Choosing moments to bound the energy of pentalene in the Hubbard model

The molecule is C₈H₆, with the SMILES C1=CC2=CC=CC2=C1. Its eight carbons, numbered in that order, have one π orbital each, and the nine bonds are 1–2–…–8, 1–8 and 3–7. The Hamiltonian is H = −t Σ hᵢⱼ + U Σ nᵢ↑nᵢ↓, where hᵢⱼ = Σσ (c†ᵢσ cⱼσ + h.c.) hops along a bond. Here t = 1 and U = 4, so energies are in units of t.

E₀ is the lowest energy of this finite lattice model with eight π electrons. Which of 12 families of constraints raise a lower bound on it most cheaply?

Bounds are rounded outwards (lower ones down, upper ones up), and in the table of candidates, shares between 1.5% and 2% are rounded down. Unless stated otherwise, gaps and percentages come from the printed numbers.

The Hückel levels are −2.343, −1.414, −1, −0.471, 0, 1.414, 1.814 and 2, so eight free electrons close a shell below a gap of 0.471, at a total of −10.46. With the interaction, the best determinant found, which breaks spin symmetry with |n↑ − n↓| up to 0.77, gives E₀ ≤ −3.846907, and a Lanczos vector of spin 0 over 4900 determinants gives E₀ ≤ −4.764443. Their difference, 0.917536, serves as the correlation energy.

A ground state makes the matrix ⟨A†B⟩ positive semidefinite for A, B in any list of operators, and has ⟨A†(Σnᵢ − 8)⟩ = 0, so the least ⟨H⟩ under these conditions is a lower bound. The first list has 1, cᵢσ, nᵢ, nᵢ↑nᵢ↓, cᵢ↑cᵢ↓, the spins Sᵢ and their adjoints. Averaging over spin rotations and the four permutations of the atoms that preserve H leaves 71 unknown moments, and the bound is −10.184880. No state has the optimal moments found. They make atom 3 empty, single and double with probabilities p₀ = 0.000, p₁ = 1.000 and p₂ = 0.000, for which Cauchy–Schwarz limits √(⟨h₂₃⟩² + ⟨h₃₄⟩² + ⟨h₃₇⟩²) to √(8p₁)(√p₀ + √p₂) = 0.00, yet they have √(1.046² + 1.046² + 0.997²) = 1.78.

At atom 3 the equations of motion are
  [c₃↑, H] = −c₂↑ − c₄↑ − c₇↑ + 4n₃↓c₃↑,
  [n₃↓c₃↑, H] = 4n₃↓c₃↑ − (n₃↓c₂↑ − S⁻₃c₂↓ + c†₂↓c₃↑c₃↓) − (n₃↓c₄↑ − S⁻₃c₄↓ + c†₄↓c₃↑c₃↓) − (n₃↓c₇↑ − S⁻₃c₇↓ + c†₇↓c₃↑c₃↓).
They suggest some of these 12 candidates, each taken together with adjoints, spin-rotated images and i ↔ j:
- Hubbard operators: nᵢ↓cᵢ↑ on the 8 atoms
- bond hops: c†ᵢσ cⱼσ′ on the 9 bonds
- bond pairs: cᵢσ cⱼσ′ on the 9 bonds
- spin-dressed electrons: Sᶻᵢcⱼ↑ + S⁻ᵢcⱼ↓ on the 9 bonds
- charge-dressed electrons: nᵢcⱼ↑ on the 9 bonds
- pair-dressed holes: c†ⱼ↓cᵢ↑cᵢ↓ on the 9 bonds
- spin-3/2 operators: S⁺ᵢcⱼ↓ on the 9 bonds
- exchange operators: Sᵢ·Sⱼ on the 9 bonds
- distant spin dressings: Sᶻᵢcₖ↑ + S⁻ᵢcₖ↓ on the 12 pairs i, k two bonds apart
- distant charge dressings: nᵢcₖ↑ on the 12 pairs i, k two bonds apart
- three-site operators: the spin-½ parts of c†cc, one factor per atom, on the 12 connected triples
- three-site density matrices: ρ ⪰ 0 on the 12 connected triples

Each round tries every candidate left. The table gives the share of the remaining gap that it closes, and in brackets the moments that it adds. Of those that close at least 2% and a third of the round's largest share, the best per added moment is kept. A row ends when its family is kept. We stop after six rounds. Figures for sets whose bounds aren't printed use unrounded values.

candidate | round 1 | round 2 | round 3 | round 4 | round 5 | round 6
Hubbard operators | 80% (25)
bond hops | 71% (91) | 0% (86) | 7% (76) | 0.2% (61) | 1% (17) | 1% (11)
bond pairs | 52% (43) | 0% (38) | 0% (34) | 0% (34) | 1.7% (10) | 3% (10)
spin-dressed electrons | 0% (75) | 54% (94)
charge-dressed electrons | 55% (75) | 15% (94) | 1.8% (144) | 1.7% (195) | 11% (255)
pair-dressed holes | 46% (70) | 6% (92) | 1.5% (142) | 1.7% (195) | 5% (260) | 20% (300)
spin-3/2 operators | 0% (58) | 0% (52) | 9% (28) | 0.1% (13) | 0% (10) | 0% (10)
exchange operators | 0% (40) | 0% (40) | 0% (40) | 0% (31) | <0.1% (31) | <0.1% (31)
distant spin dressings | 0% (115) | 30% (138) | 44% (199)
distant charge dressings | 6% (113) | 4% (136) | 2% (216) | 4% (262) | 9% (352) | 17% (302)
three-site operators | 0% (530) | 12% (630) | 24% (823) | 19% (1002)
three-site density matrices | 70% (238) | 20% (220) | 16% (184) | 2% (172) | 4% (102) | 5% (102)

round | added | moments | largest block | seconds for the kept set | E₀ ≥ | gap/correlation energy
1 | Hubbard operators | 96 | 6 | 0.1 | −5.821442 | 115%
2 | spin-dressed electrons | 190 | 11 | 0.3 | −5.250536 | 53%
3 | distant spin dressings | 389 | 17 | 0.7 | −5.035727 | 30%
4 | three-site operators | 1391 | 35 | 14 | −4.982855 | 24%
5 | charge-dressed electrons | 1646 | 40 | 20 | −4.958184 | 21%
6 | pair-dressed holes | 1946 | 45 | 25 | −4.920404 | 17%

The spin-dressed electrons work together with the Hubbard operators: they raise the bound by under 0.001 in round 1, but by 0.570906 in round 2. Once the Hubbard operators are in, the gain from bond hops falls from 3.838 to under 0.001. Leaving one family out of the final set multiplies its gap by 1.51 (Hubbard operators), 2.3 (spin-dressed electrons), 1.71 (distant spin dressings), 1.59 (three-site operators), 1.33 (charge-dressed electrons) and 1.24 (pair-dressed holes).

Here are some uncertified moments of the optima found, beside the symmetry-averaged trial state's. Spin correlations are left out where the energy needn't fix them yet.

moment | round 1 | round 2 | round 6 | trial state
⟨n₁⟩ | 1.001 | 1.002 | 0.999 | 0.994
⟨n₂⟩ | 0.997 | 0.994 | 1.003 | 1.010
⟨n₃⟩ | 1.005 | 1.009 | 0.995 | 0.986
⟨n₁↑n₁↓⟩ | 0.090 | 0.094 | 0.092 | 0.090
⟨n₂↑n₂↓⟩ | 0.081 | 0.088 | 0.095 | 0.103
⟨n₃↑n₃↓⟩ | 0.106 | 0.117 | 0.108 | 0.102
⟨h₁₂⟩ | 1.038 | 0.987 | 0.934 | 0.924
⟨h₂₃⟩ | 0.930 | 0.912 | 0.939 | 0.971
⟨h₃₇⟩ | 0.809 | 0.750 | 0.545 | 0.359
⟨S₁·S₂⟩ | – | −0.392 | −0.334 | −0.320
⟨S₂·S₃⟩ | – | −0.339 | −0.319 | −0.333
⟨S₃·S₇⟩ | – | −0.172 | −0.063 | 0.032

With the multipliers checked in interval arithmetic, the families kept give −4.920404 ≤ E₀ ≤ −4.764443. For other values of U, here is the bracket with the first list and Hubbard operators, and the share of it that one more family closes.

U | 1 | 2 | 8 | 16
E₀ ≤ | −8.524 | −6.878 | −2.745 | −1.429
E₀ ≥ | −8.777 | −7.574 | −3.798 | −2.136
bond hops | 0% | 0% | 0% | 0%
bond pairs | 0% | 0% | 0% | 0%
spin-dressed electrons | 60% | 51% | 59% | 65%
charge-dressed electrons | 16% | 12% | 17% | 15%
pair-dressed holes | 6% | 5% | 5% | 2%
spin-3/2 operators | 0% | 0% | 0% | 0%
exchange operators | 0% | 0% | 0% | 0%
distant spin dressings | 52% | 36% | 21% | 11%
distant charge dressings | 18% | 9% | 1% | 0.1%
three-site operators | 10% | 9% | 10% | 5%
three-site density matrices | 18% | 15% | 30% | 39%